Exact dimer ground states of a spin-½ chain with two dimers per cell

Each cell n ∈ ℤ has spins aₙ, bₙ, cₙ and dₙ of length ½ (ħ = 1), in that order. With Tₙ = aₙ + bₙ and Uₙ = cₙ + dₙ,

H = D + λV, D = Σₙ [0.5 Tₙ² + 0.5 Uₙ²], V = Σₙ [dₙ·Tₙ₊₁ + cₙ·Tₙ + 2 dₙ·Tₙ + 2 aₙ₊₁·Uₙ].

Singlets on these dimers have energy 0. Bracket the range −λ₋ ≤ λ ≤ λ₊ in which no state is lower.

Bounds are rounded outwards (lower ones down, upper ones up). Percentages come from the printed bounds.

If C is a spin, or a sum of spins, outside a dimer of total spin T, and has length at most ℓ, then −r T²/2 ≤ C·T ≤ ℓ T²/2, with r = 1 for ℓ = ½ and ℓ + 1 otherwise, the triplet being the worst case. H ≥ 0 as long as each dimer's term in D pays for its terms in λV.

For λ > 0, the terms of V, grouped by dimer, obey (dₙ₋₁ + cₙ + dₙ)·Tₙ + dₙ·Tₙ ≥ −(5/2 + 1) Tₙ²/2 and 2 aₙ₊₁·Uₙ ≥ −2 Uₙ²/2, so λ₊ ≥ 2/7. H is also the sum of the translates of

0.35 T₁² + 0.15 T₂² + 0.5 U₁² + λ[d₁·T₂ + c₁·T₁ + 2 d₁·T₁ + 2 a₂·U₁],

which on a₁…b₂ first turns negative at |λ| = 0.4148 for total spin 0, 0.4081 for 1 and 0.6857 for 2 (and no sooner for any other), so λ₊ ≥ 0.408.

Any state with ⟨λV⟩ < 0 wins once |λ| > ⟨D⟩/|⟨V⟩|. Trial states that gained little or nothing are left out. As a product state that repeats every cell, couple b₁ with c₁ to a singlet, so that ⟨b₁·c₁⟩ = −3/4; likewise d₁ with a₂. Per cell this has ⟨D⟩ = 3/2 and ⟨V⟩ = −3, so λ₊ ≤ 1/2. The best state of a finite run, with singlets elsewhere, gives λ₊ ≤ 0.4765 on c₁…b₃ (total spin 0), 0.4690 on c₁…d₃ (0) and 0.4543 on c₁…b₄ (0). Matrix-product states of bond dimension χ give λ₊ ≤ 1.8435/4.2570 ≤ 0.4331 (χ = 4) and 1.7531/4.1374 ≤ 0.4238 (χ = 8). The shares printed above for a₁…b₂ are rounded, so its optimized bound below is higher. Sharing each term among its copies in a cluster, equally or optimally, gives these lower bounds on λ₊:

best cluster tried of each length | equal shares | optimized | short of 0.4238 by | time
a₁…b₂ | 0.384 | 0.409 | 3.5% | 0.02 s
d₁…b₃ | 0.363 | 0.409 | 3.5% | 0.03 s
c₁…b₃ | 0.306 | 0.412 | 2.8% | 0.05 s
a₁…a₃ | 0.3589 | 0.4176 | 1.5% | 0.08 s
a₁…b₃ | 0.398 | 0.4196 | 0.99% | 0.2 s
d₁…b₄ | 0.383 | 0.4196 | 0.99% | 0.8 s
c₁…b₄ | 0.3679 | 0.4202 | 0.85% | 3 s

So 0.4202 ≤ λ₊ ≤ 0.4238. The lower bound comes from the row c₁…b₄, and the upper from the state with χ = 8, by separate certificates that are not printed.

For λ < 0, the terms of −V, grouped by dimer, obey −(dₙ₋₁ + cₙ + dₙ)·Tₙ − dₙ·Tₙ ≥ −(3/2 + 1/2) Tₙ²/2 and −2 aₙ₊₁·Uₙ ≥ −Uₙ²/2, so λ₋ ≥ 1/2. H is also the sum of the translates of

0.5 T₂² + 0.25 U₁² + 0.25 U₂² + λ[d₁·T₂ + c₂·T₂ + 2 d₂·T₂ + 2 a₂·U₁],

which on c₁…d₂ first turns negative at |λ| = 1.8956 for total spin 0, 0.7383 for 1, 0.7518 for 2 and 2/3 for 3, so λ₋ ≥ 2/3.

As a product state that repeats every cell, point a₁, b₁, c₁, d₁ up. Per cell this has ⟨D⟩ = 2 and ⟨V⟩ = 3, so λ₋ ≤ 2/3. So λ₋ = 2/3 exactly.